Gd⁵⁷⁺ with a weaker or stronger exclusion principle

Gd⁵⁷⁺ (nitrogen-like gadolinium) has 7 electrons and a fixed nucleus, with H = Σᵢ(−½∇ᵢ² − 64/rᵢ) + W (continuum, nonrelativistic, atomic units), where W sums 1/rᵢⱼ over 21 pairs. Suppose that the electrons were fermions with g spin states: g = 2 is the real case, and g = 7 has the same lowest energy as bosons. Bound the lowest energy E(g) for g = 1, 2, 4, 5 and 7.

Bounds on energies and on their ratios are rounded outwards (lower ones down, upper ones up). Gaps and percentages come from the printed numbers.

Without W, shell n holds gn² particles at −2048/n²:

g | shell populations | Σ 1/(2n²) | E(g) ≥
1 | 1, 4, 2 | 10/9 | −4551.2
2 | 2, 5 | 13/8 | −6656.0
4 | 4, 3 | 19/8 | −9728.0
5 | 5, 2 | 11/4 | −11264.0
7 | 7 | 7/2 | −14336.0

Smearing the 7 electrons to Gaussians of width s lowers their repulsion, and their difference from a screening charge (charges q shaped like exp(−r²/a²)) has a positive Coulomb energy. Dropping that square gives Onsager's inequality W ≥ Σᵢu(rᵢ) − D, with u(r) = maxₛ[Σq erf(r/√(a² + s²))/r − 1/(√(2π)s)] and D = ΣΣqq′/√(π(a² + a′²)). That leaves independent electrons, whose lowest levels we add up. This holds for every g, with g(2l + 1) places in each level of −½∇² − 64/r + u.

For g = 1, (q, a) = (1.23, 0.034), (3.25, 0.079), (2.49, 0.2) gives D ≤ 195.41 and, per electron, the lower bounds 1s −1977.55, 2s −463.95, 2p³ −459.48, 3s −198.58, 3p −196.70, so E(1) ≥ −4215.22 − 195.41 ≥ −4410.7. Hartree–Fock for 1s 2s 2p³ 3s 3p gives E(1) ≤ −4381.8.

For g = 2, (q, a) = (1.48, 0.023), (2, 0.054), (3.47, 0.1) gives D ≤ 297.87 (the unrounded sum of self-energies near 38.0, 29.6, 48.0 and cross terms near 56.9, 56.5, 68.9) and, per electron, the lower bounds 1s² −1947.81, 2s² −453.54, 2p³ −446.69, so E(2) ≥ −6142.77 − 297.87 ≥ −6440.7. Hartree–Fock for 1s² 2s² 2p³ gives E(2) ≤ −6382.3.

For g = 4, (q, a) = (1.79, 0.016), (2.23, 0.032), (2.94, 0.098) gives D ≤ 434.54 and, per electron, the lower bounds 1s⁴ −1911.04, 2s³ −447.80, so E(4) ≥ −8987.56 − 434.54 ≥ −9422.1. Hartree–Fock for 1s⁴ 2s³ gives E(4) ≤ −9308.7.

For g = 5, (q, a) = (2.02, 0.015), (2.83, 0.03), (2.11, 0.095) gives D ≤ 543.68 and, per electron, the lower bounds 1s⁵ −1888.96, 2s² −443.89, so E(5) ≥ −10332.58 − 543.68 ≥ −10876.3. Hartree–Fock for 1s⁵ 2s² gives E(5) ≤ −10731.3.

For g = 7, (q, a) = (2.77, 0.014), (4.18, 0.031) gives D ≤ 827.61 (the unrounded sum of self-energies near 219, 225 and a cross term near 384) and, per electron, the lower bounds 1s⁷ −1843.03, so E(7) ≥ −12901.21 − 827.61 ≥ −13728.9. Hartree–Fock for 1s⁷ gives E(7) ≤ −13509.9. By hand, 7 copies of exp(−ζr) with ζ = 64 − 5 × 6/16 = 62.125 give −7ζ²/2 ≤ −13508.3.

Each gap, split by evaluating the steps in the determinant, against its exchange and self-interaction energy X (uncertified):

g | gap | gap/upper bound's size | smearing loss | dropped square | the rest | X | gap/X
1 | 28.9 | 0.66% | 11.9 | 16.7 | 0.3 | 62.5 | 0.46
2 | 58.4 | 0.92% | 29.2 | 28.9 | 0.3 | 79.9 | 0.73
4 | 113.4 | 1.2% | 58.9 | 54.0 | 0.5 | 96.2 | 1.2
5 | 145.0 | 1.4% | 74.2 | 70.1 | 0.7 | 109 | 1.3
7 | 219.0 | 1.6% | 108.6 | 109.2 | 1.2 | 135 | 1.6

Thomas–Fermi theory would make E proportional to g^(2/3), which ratios of the bounds can test.

g | (g/2)^(2/3) | E(g)/E(2), certified | that scaling is
1 | 0.630 | 0.680 to 0.692 | too small
4 | 1.587 | 1.445 to 1.477 | too large
5 | 1.842 | 1.666 to 1.705 | too large
7 | 2.305 | 2.097 to 2.152 | too large

So the exclusion principle costs Gd⁵⁷⁺ between 7069.2 and 7346.6 hartree.